Do 3pσ and 3dσ cross in CH⁶⁺?

An electron in ℝ³ has H = −½Δ − 6/r_A − 1/r_B in atomic units, with A and B fixed R apart. In ξ = (r_A+r_B)/R and η = (r_B−r_A)/R, the level 3pσ has axial angular momentum m = 0, one node in ξ and one node in η, and 3dσ has m = 0, no node in ξ and 2 nodes in η (the names are those of the united atom). Are their energies E(R) ever equal?

Bounds are rounded outwards (lower ones down, upper ones up). The column "apart by at least" and the percentage come from the printed bounds.

3pσ starts from charge 7's 3p as −49/18 − (196/135)R². 2sσ and 3pσ never cross, so at large R they end at −9/2 (n = 2 on A) and −2 (n = 3 on A), 3pσ with parabolic numbers n₁ = 1, n₂ = 1. There it is about −2 − 1/R.
3dσ starts from charge 7's 3d as −49/18 − (28/135)R². 1sσ, 2pσ and 3dσ never cross, so at large R they end at −18 (n = 1 on A), −9/2 (n = 2 on A) and −2 (n = 3 on A), 3dσ with parabolic numbers n₁ = 0, n₂ = 2. There it is about −2 − 1/R − 3/(2R²).
These series put 3pσ lower at small R and 3dσ lower at large R.

With E = −2p²/R², 2r_Ar_B(H−E) is the sum of X = −∂(ξ²−1)∂ + p²(ξ²−1) − 7Rξ on ξ > 1 and Y = −∂(1−η²)∂ + p²(1−η²) − 5Rη on |η| < 1. 3pσ pairs X's second eigenvalue α with Y's second β, and 3dσ the lowest with the third. As α + β grows with p and vanishes at the level, a level is above a trial energy exactly when its α + β > 0 there. On Laguerre and Legendre series, X and Y are diagonal plus a sum of squares. Dropping the squares beyond a cut gives exact floors under α and β, and zeroing the coefficients beyond it gives ceilings.
At R = 0.5 and p = 0.592, 3pσ has α ≤ −2.62 and β ≤ 2.58, so α + β ≤ −0.04; 3dσ has α ≥ −6.27 and β ≥ 6.31, so α + β ≥ 0.04. So 3pσ < −2(0.592/0.5)² < 3dσ.
At R = 0.7 and p = 0.83, 3pσ has α ≥ −2.91 and β ≥ 2.96, so α + β ≥ 0.05; 3dσ has α ≤ −6.71 and β ≤ 6.63, so α + β ≤ −0.08. So 3dσ < −2(0.83/0.7)² < 3pσ.
Hence they cross between 0.5 and 0.7. At 0.7, cuts at N Laguerre and L Legendre terms give:
N | L | 3dσ | 3pσ | apart by at least | time
3 | 4 | [−3.03, −2.84] | [−2.81, −2.78] | 0.03 | 10 ms
3 | 6 | [−2.8535, −2.8531] | [−2.7824, −2.7822] | 0.0707 | 10 ms

Bisecting [0.5, 0.7], with cuts that enclose each level to 1/30 of their difference before rounding:
R | 3pσ | 3dσ | lower | N, L (each the larger of the two levels')
0.6 | [−2.8108, −2.8107] | [−2.8143, −2.8141] | 3dσ | 4, 7
0.55 | [−2.822, −2.821] | [−2.798, −2.797] | 3pσ | 3, 6
0.58 | [−2.8154, −2.8152] | [−2.8075, −2.8073] | 3pσ | 3, 6
0.59 | [−2.8131, −2.8130] | [−2.8108, −2.8107] | 3pσ | 4, 7
0.595 | [−2.81194, −2.81191] | [−2.81247, −2.81246] | 3dσ | 4, 7
0.592 | [−2.8127, −2.8126] | [−2.8115, −2.8114] | 3pσ | 4, 7
0.594 | [−2.812158, −2.812156] | [−2.812118, −2.812116] | 3pσ | 5, 7
A crossing lies in [0.594, 0.595], a range of 0.17%. The product RE falls as R grows, by the virial theorem, so the energy there is between 0.595×(−2.812)/0.594 ≥ −2.8168 and 0.594×(−2.8121)/0.595 ≤ −2.8073, using long cuts for 3pσ's floor at 0.595 and its ceiling at 0.594.

There, uncertified, 3pσ has kinetic energy 2.67, ⟨ξ⟩ = 2.62 and ⟨η⟩ = −0.20 in its eigenfunctions of X and Y, and 3dσ has 3.02, 3.39 and −0.15, so the slopes differ by 0.35/0.594 ≈ 0.59. Both have m = 0, yet the non-crossing rule fails, because α is a further conserved quantity: about −2.76 for 3pσ and −6.45 for 3dσ.

Since RE falls, on a stretch [x, y] the difference 3pσ − 3dσ is at least (y × 3pσ's floor at y − x × 3dσ's ceiling at x)/y:
on [1.27, 1.5], (1.27×3.12 − 1.5×2.53)/1.5 ≥ 0.111;
on [1.12, 1.27], (1.12×3.06 − 1.27×2.6)/1.27 ≥ 0.0985;
on [1.02, 1.12], (1.02×3.01 − 1.12×2.64)/1.12 ≥ 0.101;
on [0.942, 1.02], (0.942×2.97 − 1.02×2.68)/1.02 ≥ 0.0628;
on [0.883, 0.942], (0.883×2.94 − 0.942×2.7)/0.942 ≥ 0.0558;
on [0.837, 0.883], (0.837×2.91 − 0.883×2.72)/0.883 ≥ 0.0384;
on [0.801, 0.837], (0.801×2.89 − 0.837×2.74)/0.837 ≥ 0.0256;
on [0.7, 0.712], (0.7×2.853 − 0.712×2.779)/0.712 ≥ 0.0259.
With 4 more such stretches, not shown, that excludes a crossing from 0.7 to 1.5.